The hyperfine ground state of a vacancy with 21 nuclei

A spin 1/2, S₁, has H = Σ A S₁·I (model values, MHz) with 3 × ¹⁴N (I = 1, A = 40), 3 × ¹¹B (I = 3/2, A = 24), 3 × ¹⁴N (I = 1, A = 12), 3 × ¹⁴N (I = 1, A = 10), 3 × ¹¹B (I = 3/2, A = 8) and 6 × ¹¹B (I = 3/2, A = 5). Bound the lowest energy E₀.

Bounds are rounded outwards (lower ones down, upper ones up), term by term in the sums for δ. Errors come from the printed bounds.

E₀ is at least the sum of the minima of H's parts, and for spins a ≤ b a dot product lies between −a(b+1) and ab. Nucleus by nucleus, E₀ ≥ −3×40×(1/2)×(1 + 1) − 3×24×(1/2)×(3/2 + 1) − 3×12×(1/2)×(1 + 1) − 3×10×(1/2)×(1 + 1) − 3×8×(1/2)×(3/2 + 1) − 6×5×(1/2)×(3/2 + 1) = −343.5.

Call the groups' total spins S₂ to S₇. A star of bonds has no sign problem, so by Perron–Frobenius the ground state has each at its largest size, K = 3×1 = 3 for S₂, 3×3/2 = 9/2 for S₃, 3×1 = 3 for S₄, 3×1 = 3 for S₅, 3×3/2 = 9/2 for S₆ and 6×3/2 = 9 for S₇. Lieb–Mattis gives its total spin, S = |3 + 9/2 + 3 + 3 + 9/2 + 9 − 1/2| = 53/2. The collinear state gives E₀ ≤ −(1/2)×(40×3 + 24×9/2 + 12×3 + 10×3 + 8×9/2 + 5×9) = −187.5, and group by group E₀ ≥ −40×(1/2)×(3 + 1) − 24×(1/2)×(9/2 + 1) − 12×(1/2)×(3 + 1) − 10×(1/2)×(3 + 1) − 8×(1/2)×(9/2 + 1) − 5×(1/2)×(9 + 1) = −237.

Slice the couplings into nested layers, each with one coupling to a sum of spins S(…):
  16 S₁·S₂ ≥ −16×(1/2)×(3 + 1) = −32
  12 S₁·S(2,3) ≥ −12×(1/2)×(15/2 + 1) = −51
  2 S₁·S(2,3,4) ≥ −2×(1/2)×(21/2 + 1) = −11.5
  2 S₁·S(2,3,4,5) ≥ −2×(1/2)×(27/2 + 1) = −14.5
  3 S₁·S(2…6) ≥ −3×(1/2)×(18 + 1) = −28.5
  5 S₁·S(2…7) ≥ −5×(1/2)×(27 + 1) = −70
So E₀ ≥ −207.5.

For spin 1/2 and A > 0 the ground state has every group up and the central spin down, mixed with single flip-flops. Its energy is −ΣAK/2 − δ, where the secular equation reads δ = Σ A²K/(2ΣAK + 2δ − A). Here 2ΣAK = 750 and A²K = 40²×3 = 4800, 24²×9/2 = 2592, 12²×3 = 432, 10²×3 = 300, 8²×9/2 = 288, 5²×9 = 225. The right side falls with δ, so upper and lower bounds alternate, starting from half the largest A:
  δ ≤ 20 gives δ ≥ 4800/750 + 2592/766 + 432/778 + 300/780 + 288/782 + 225/785 ≥ 6.4 + 3.38 + 0.55 + 0.38 + 0.36 + 0.28 = 11.35
  δ ≥ 11.35 gives δ ≤ 4800/732.7 + 2592/748.7 + 432/760.7 + 300/762.7 + 288/764.7 + 225/767.7 ≤ 6.56 + 3.47 + 0.57 + 0.4 + 0.38 + 0.3 = 11.68
  δ ≤ 11.68 gives δ ≥ 4800/733.36 + 2592/749.36 + 432/761.36 + 300/763.36 + 288/765.36 + 225/768.36 ≥ 6.545 + 3.458 + 0.567 + 0.392 + 0.376 + 0.292 = 11.63
  δ ≥ 11.63 gives δ ≤ 4800/733.26 + 2592/749.26 + 432/761.26 + 300/763.26 + 288/765.26 + 225/768.26 ≤ 6.547 + 3.46 + 0.568 + 0.394 + 0.377 + 0.293 = 11.639
So E₀ ≥ −(750/4 + 11.639) = −199.139, and E₀ ≤ −199.13.

From above, couple spins of sizes a and b to c (a ⊗ b → c), step by step. In a coupled state Sᵢ acts as gᵢS(X) (projection theorem), with g = 1 at first. Joining X to Y adds the energy G times the product S(X)·S(Y), where G = Σ A gᵢgⱼ over the bonds between them:
  Align S(2,3,4,5) to 27/2: g = 2/9 for spin 3 and 1/3 for spin 9/2.
  Align S(6,7) to 27/2: g = 1/3 for spin 9/2 and 2/3 for spin 9.
  S₁ with S(2,3,4,5), 1/2 ⊗ 27/2 → 13: product (182 − 0.75 − 195.75)/2 = −7.25, G = 40×(2/9) + 24×(1/3) + 12×(2/9) + 10×(2/9) = 196/9, energy −1421/9; g scales by (0.75 − 7.25)/182 = −1/28 and 29/28.
  S(1…5) with S(6,7), 13 ⊗ 27/2 → 53/2: product (728.75 − 182 − 195.75)/2 = 175.5, G = 8×(−1/28)×(1/3) + 5×(−1/28)×(2/3) = −3/14, energy −1053/28.
So E₀ ≤ −1421/9 − 1053/28 < −195.49, with S = 53/2.

Diagonalizing 7 states certifies −199.1352 ≤ E₀ ≤ −199.1351 MHz. Measured from the upper end, and relative to the 11.6351 that it gains below the collinear state, the errors are 1241% for nuclei, 325% for groups, 72% for layers, 0.034% for δ's lower bound on E₀ and 31% for the coupled state. At total Sᶻ = 53/2, ⟨Sᶻ⟩ ≈ −0.470 for S₁, 2.983 for S₂, 4.491 for S₃, 2.999 for S₄, 2.999 for S₅, 4.499 for S₆ and 8.999 for S₇.